Weighted clusters for a Kitaev–Heisenberg–Γ-type model on a three-coordinated cubic net, K = (1, 1), J = 0.1, Γ = 0.2

Spins 1/2 with Pauli matrices σ = (X, Y, Z) sit on an infinite three-coordinated cubic net. Its 3D cell has twelve sites (A1 to A12), and A12(1,1,1) is A12 shifted by (1,1,1) cells. Each cell's 18 bonds form two symmetry classes:
class 1, K₁ = 1: x-bonds A1–A7, A5–A12(1,1,1); y-bonds A2–A10, A6–A9; z-bonds A3–A4, A8–A11 (making dimers)
class 2, K₂ = 1: x-bonds A2–A3, A4–A6(0,1,0), A8–A9(0,0,−2), A10–A11(0,−1,0); y-bonds A1–A3(1,0,0), A4–A5, A7–A8, A11–A12(0,1,−1); z-bonds A1–A2, A5–A6, A7–A9(1,1,−1), A10–A12 (making chains)
H = Σ K σᵞᵢσᵞⱼ + J Σ σᵢ·σⱼ + Γ Σ (σᵅᵢσᵝⱼ + σᵝᵢσᵅⱼ) counts each bond once, with J = 0.1 and Γ = 0.2. Here γ is the bond's own axis, and α and β are the other two. Bound the ground-state energy per site, e.

Bounds are rounded outwards (lower ones down, upper ones up). Gaps and percentages come from the printed numbers.

Let k₁, k₂ be the means of ⟨σᵞσᵞ⟩ over each class, c₁, c₂ those of ⟨σ·σ⟩ over each class and g₁, g₂ those of ⟨σᵅσᵝ + σᵝσᵅ⟩ over each class. Then e = 0.5 k₁ + k₂ + 0.05 c₁ + 0.1 c₂ + 0.1 g₁ + 0.2 g₂. A symmetry that permutes the bonds' axes permutes X, Y and Z with them, by a rotation that includes time reversal if the permutation is odd. One bond is diagonal in Bell states, with levels −1.3, −0.9, 0.7, 1.5. Term by term, e ≥ −(3/2) × 1.3 = −1.9500.

Any state bounds e from above. These repeat a unit along the given cell vectors, perhaps with commuting or disjoint gates on top, so that interval arithmetic can evaluate them on the infinite lattice.
optimized unit | repeated by | e ≤
24 unentangled spins | (1,1,2) (1,0,0) (0,1,0) | −0.7472
24 spins with 36 commuting gates exp(−iθSᶻSᶻ), one a bond, in local axes | (1,1,2) (1,0,0) (0,1,0) | −0.9191
one 16-site, one 5-site and one 3-site cluster | (1,1,2) (1,0,0) (0,1,0) | −0.8825
one 16-site, one 5-site and one 3-site cluster joined by four 4-site, two 3-site and one 2-site gate | (1,1,2) (1,0,0) (0,1,0) | −0.9490

For Anderson's cluster bound, spread one cell's total couplings, 6 for k₁, 12 for k₂, 0.6 for c₁, 1.2 for c₂, 1.2 for g₁ and 2.4 for g₂, over the matching terms in a cluster, to make an operator W. Averaged over its symmetry copies, ⟨W⟩ = 12e in the ground state, so e ≥ λ/12 for its lowest eigenvalue λ. The weights can be tuned, and other terms added with weights that cancel over equivalent places, since neither changes that average. These are four of 26 clusters tried with tuned weights, each the best trade-off of bound and simplicity in its size range, except III, picked as a weaker contrast:
I, a class-2 bond with its four neighbours: A2, A3, A4, A10, A1, A1(−1,0,0)
II, A1 with its three neighbours and four further sites: A1, A7, A2, A3(1,0,0), A10, A4(1,0,0), A3, A2(1,0,0)
III, A1 with its three neighbours and four further sites: A1, A7, A2, A3(1,0,0), A3, A2(1,0,0), A1(1,0,0), A1(−1,0,0)
IV, A1 with its three neighbours and six further sites: A1, A7, A2, A3(1,0,0), A10, A4(1,0,0), A8, A9(1,1,−1), A3, A2(1,0,0)

The table has certified lower bounds on e, with the number of free weights in brackets. The gap is from a row's best bound to the best trial state's energy, relative to that energy's magnitude, 0.9490.
cluster | sites | bonds by class | equal weights | tuned weights | added pair terms | gap | seconds
I | 6 | 2+3 | −1.1797 | −1.1421 (3) | −1.1180 (28) | 18% | 0.3
II | 8 | 3+4 | −1.1596 | −1.1202 (6) | −1.0887 (68) | 15% | 6
III | 8 | 1+6 | −1.3242 | −1.1598 (6) | −1.1176 (68) | 18% | 5
IV | 10 | 3+6 | −1.1400 | −1.1003 (9) | not run | 16% | 6
On II, tuned weights close 19% of the gap from −1.1596 and added pair terms 15%.

Number the sites of IV from 1 to 10. Each row's terms share its weight evenly.
for | terms | equal weight | mean in a ground state of that W | tuned weight
k₁ | 1–2 | 2 | −0.423 | 3.8
k₁ | 3–5, 4–6 | 4 | −0.621 | 2.2
k₂ | 1–3, 1–4 | 4 | −0.423 | 7.6
k₂ | 2–7, 2–8 | 4 | −0.621 | 2.2
k₂ | 3–9, 4–10 | 4 | −0.621 | 2.2
c₁ | 1–2 | 0.2 | −1.205 | 0.3
c₁ | 3–5, 4–6 | 0.4 | −1.689 | 0.3
c₂ | 1–3, 1–4 | 0.4 | −1.205 | 0.6
c₂ | 2–7, 2–8 | 0.4 | −1.689 | 0.3
c₂ | 3–9, 4–10 | 0.4 | −1.689 | 0.3
g₁ | 1–2 | 0.4 | −0.334 | 0.8
g₁ | 3–5, 4–6 | 0.8 | −0.224 | 0.4
g₂ | 1–3, 1–4 | 0.8 | −0.334 | 1.7
g₂ | 2–7, 2–8 | 0.8 | −0.224 | 0.4
g₂ | 3–9, 4–10 | 0.8 | −0.224 | 0.3
Equal weights let k₂ be −0.621 on 2–7 but −0.423 on the equivalent 1–3. Tuning gives these two terms the weights 1.1 and 3.8, and both means become −0.535 in a mixture of the tuned W's lowest states. With these rounded weights, interval Cholesky factorization proves W ≥ −13.2051, so e ≥ −1.1005. The table's −1.1003 comes from a separate certificate, with the weights tuned to seven decimals.

The best lower bound is the table's entry for II with added pair terms, whose certificate isn't printed. So −1.0887 ≤ e ≤ −0.9490, which is 0.2018 to 0.3415 below the unentangled state's −0.7472. Diagonalizing 12 sites with periods (1,0,0) (0,1,0) (0,0,1) gives an uncertified −0.9369, which the upper bound rules out for the infinite lattice.
uncertified mean | optimum of cluster II | best trial state | difference × coefficient in e
k₁ | −0.5744 | −0.5082 | 0.0331
k₂ | −0.5123 | −0.4569 | 0.0554
c₁ | −1.7219 | −1.4870 | 0.0117
c₂ | −1.3639 | −1.0093 | 0.0355
g₁ | −0.2019 | −0.2436 | −0.0042
g₂ | −0.2324 | −0.1920 | 0.0081
The last column adds up to 0.1396, which differs from cluster II's gap of 0.1397 owing to rounding.

Retuning cluster II, without added terms, at other values of Γ gives these bounds, beside some of its uncertified means:
Γ | e ≥ | g₁ | g₂
−0.4 | −1.1796 | 0.30 | 0.27
−0.2 | −1.1110 | 0.18 | 0.18
0 | −1.0773 | −0.0002 | −0.0002
0.4 | −1.2116 | −0.31 | −0.39
0.6 | −1.3362 | −0.43 | −0.48
1 | −1.6613 | −0.62 | −0.61
Used as a trial state at another Γ, the original ground state has energy e + (0.5 g₁ + g₂)(Γ − 0.2), which can't be below that row's bound. Since e ≤ −0.9490, Γ = 1 gives 0.5 g₁ + g₂ ≥ (−1.6613 + 0.9490)/0.8 ≥ −0.891 and Γ = −0.4 gives 0.5 g₁ + g₂ ≤ (−1.1796 + 0.9490)/(−0.6) ≤ 0.385.